Temple's inequality for a lattice exciton on a graph of eight sites and ten bonds

The bonds ⟨ij⟩ are 1–2, 2–3, 2–4, 2–5, 3–4, 3–5, 3–6, 4–5, 4–7, 5–8. An electron hops with amplitude −t and a hole with −t′. They have energy U on the same site and V on bonded sites. Enclose the lowest eigenvalue E₀ for
  (a) t = 2; t′ = 1; U = −3; V = −1
  (b) t = 1; t′ = 2; U = −6; V = 0

Bounds on energies and overlaps are rounded outwards (lower ones down, upper ones up). Percentages come from the rounded numbers as printed.

(a) Let ψ depend on the particles' sites, in the order named. No off-diagonal element is positive, so by Perron–Frobenius some ground state is nonnegative and has every symmetry. Up to the site permutations (1 6 7 8)(2 3 4 5) and (1 6)(2 3), the amplitudes (with their weights) are ψ₁ on [1,1] (4), ψ₂ on [1,2] (4), ψ₃ on [1,3] (12), ψ₄ on [1,6] (12), ψ₅ on [2,1] (4), ψ₆ on [2,2] (4), ψ₇ on [2,3] (12), ψ₈ on [2,6] (12). The weight w counts the configurations that share an amplitude. H is symmetric for the squared norm Σ wψ², and ⟨H⟩ = Σ wψ(Hψ)/Σ wψ². On the amplitudes, H acts as
  (Hψ)₁ = −3ψ₁ − ψ₂ − 2ψ₅
  (Hψ)₂ = −ψ₁ − ψ₂ − 3ψ₃ − 2ψ₆
  (Hψ)₃ = −ψ₂ − 2ψ₃ − ψ₄ − 2ψ₇
  (Hψ)₄ = −ψ₃ − 2ψ₈
  (Hψ)₅ = −2ψ₁ − ψ₅ − ψ₆ − 6ψ₈
  (Hψ)₆ = −2ψ₂ − ψ₅ − 3ψ₆ − 9ψ₇
  (Hψ)₇ = −2ψ₃ − 3ψ₆ − 7ψ₇ − ψ₈
  (Hψ)₈ = −2ψ₄ − 2ψ₅ − ψ₇ − 4ψ₈

Delete row and column 7. What is left maps (3, 2, 1, 1, 4, 2, 3) to (−19, −12, −5, −7, −30, −14, −22), so none of its levels is below the smallest entry-by-entry ratio of the second vector to the first (Barta). By interlacing, the second level of these equations is at least β = −15/2. Then ⟨(H − E₀)(H − β)⟩ ≥ 0 gives E₀ ≥ ⟨H⟩ − σ²/(β − ⟨H⟩), for a state of variance σ² with ⟨H⟩ < β (Temple), while E₀ ≤ ⟨H⟩.

ψ = (0, 1, 1, 0, 1, 4, 3, 1) has Hψ = (−3, −12, −9, −3, −11, −42, −36, −9), and
  ⟨ψ|ψ⟩ = 4 + 12 + 4 + 64 + 108 + 12 = 204
  ⟨ψ|Hψ⟩ = −48 − 108 − 44 − 672 − 1296 − 108 = −2276
  ⟨Hψ|Hψ⟩ = 36 + 576 + 972 + 108 + 484 + 7056 + 15552 + 972 = 25756
So ⟨H⟩ = −2276/204 = −569/51 ≤ −11.1568 and σ² = 25756/204 − (2276/204)² ≈ 1.7793. In terms of the three sums, Temple's bound is (β⟨ψ|Hψ⟩ − ⟨Hψ|Hψ⟩)/(β⟨ψ|ψ⟩ − ⟨ψ|Hψ⟩), so E₀ ≥ [−(15/2)·(−2276) − 25756]/[−(15/2)·204 + 2276] = −4343/373 ≥ −11.6435.

ψ = (1, 4, 3, 1, 3, 14, 12, 3) has Hψ = (−13, −42, −35, −9, −37, −161, −135, −32), and
  ⟨ψ|ψ⟩ = 4 + 64 + 108 + 12 + 36 + 784 + 1728 + 108 = 2844
  ⟨ψ|Hψ⟩ = −52 − 672 − 1260 − 108 − 444 − 9016 − 19440 − 1152 = −32144
  ⟨Hψ|Hψ⟩ = 676 + 7056 + 14700 + 972 + 5476 + 103684 + 218700 + 12288 = 363552
So ⟨H⟩ = −32144/2844 = −8036/711 ≤ −11.3023 and σ² = 363552/2844 − (32144/2844)² ≈ 0.0872. Then E₀ ≥ [−(15/2)·(−32144) − 363552]/[−(15/2)·2844 + 32144] ≥ −11.3254. This state's squared overlap with the ground state is at least (β − ⟨H⟩)/(β − E₀) (Eckart), and so by the lower bound at least 0.993.

Hence −11.3254 ≤ E₀ ≤ −11.3023, a gap of 0.28% of the trial energy's depth below the best unsymmetrized configuration (at −3). Numerically (uncertified) E₀ ≈ −11.3109, so the lower bound has 63% of the slack.

(b) Now
  (Hψ)₁ = −6ψ₁ − 2ψ₂ − ψ₅
  (Hψ)₂ = −2ψ₁ − 6ψ₃ − ψ₆
  (Hψ)₃ = −2ψ₂ − 4ψ₃ − 2ψ₄ − ψ₇
  (Hψ)₄ = −2ψ₃ − ψ₈
  (Hψ)₅ = −ψ₁ − 2ψ₆ − 3ψ₈
  (Hψ)₆ = −ψ₂ − 2ψ₅ − 6ψ₆ − 9ψ₇
  (Hψ)₇ = −ψ₃ − 3ψ₆ − 6ψ₇ − 2ψ₈
  (Hψ)₈ = −ψ₄ − ψ₅ − 2ψ₇ − 2ψ₈

Delete row and column 7. What is left maps (4, 3, 2, 1, 2, 4, 1) to (−32, −24, −16, −5, −15, −31, −5), so β = −8.

ψ = (0, 1, 0, 0, 1, 4, 2, 1) has Hψ = (−3, −4, −4, −1, −11, −45, −26, −7), and
  ⟨ψ|ψ⟩ = 4 + 4 + 64 + 48 + 12 = 132
  ⟨ψ|Hψ⟩ = −16 − 44 − 720 − 624 − 84 = −1488
  ⟨Hψ|Hψ⟩ = 36 + 64 + 192 + 12 + 484 + 8100 + 8112 + 588 = 17588
So ⟨H⟩ = −1488/132 = −124/11 ≤ −11.2727 and σ² = 17588/132 − (1488/132)² ≈ 6.1680. Then E₀ ≥ [−8·(−1488) − 17588]/[−8·132 + 1488] = −1421/108 ≥ −13.1575.

ψ = (1, 2, 2, 0, 3, 15, 9, 2) has Hψ = (−13, −29, −21, −6, −37, −179, −105, −25), and
  ⟨ψ|ψ⟩ = 4 + 16 + 48 + 36 + 900 + 972 + 48 = 2024
  ⟨ψ|Hψ⟩ = −52 − 232 − 504 − 444 − 10740 − 11340 − 600 = −23912
  ⟨Hψ|Hψ⟩ = 676 + 3364 + 5292 + 432 + 5476 + 128164 + 132300 + 7500 = 283204
So ⟨H⟩ = −23912/2024 = −2989/253 ≤ −11.8142 and σ² = 283204/2024 − (23912/2024)² ≈ 0.3469. Then E₀ ≥ [−8·(−23912) − 283204]/[−8·2024 + 23912] ≥ −11.9052. This state's squared overlap with the ground state is at least 0.976.

Hence −11.9052 ≤ E₀ ≤ −11.8142, a gap of 1.6% of the trial energy's depth below the best unsymmetrized configuration (at −6). Numerically E₀ ≈ −11.8437, so the lower bound has 68% of the slack.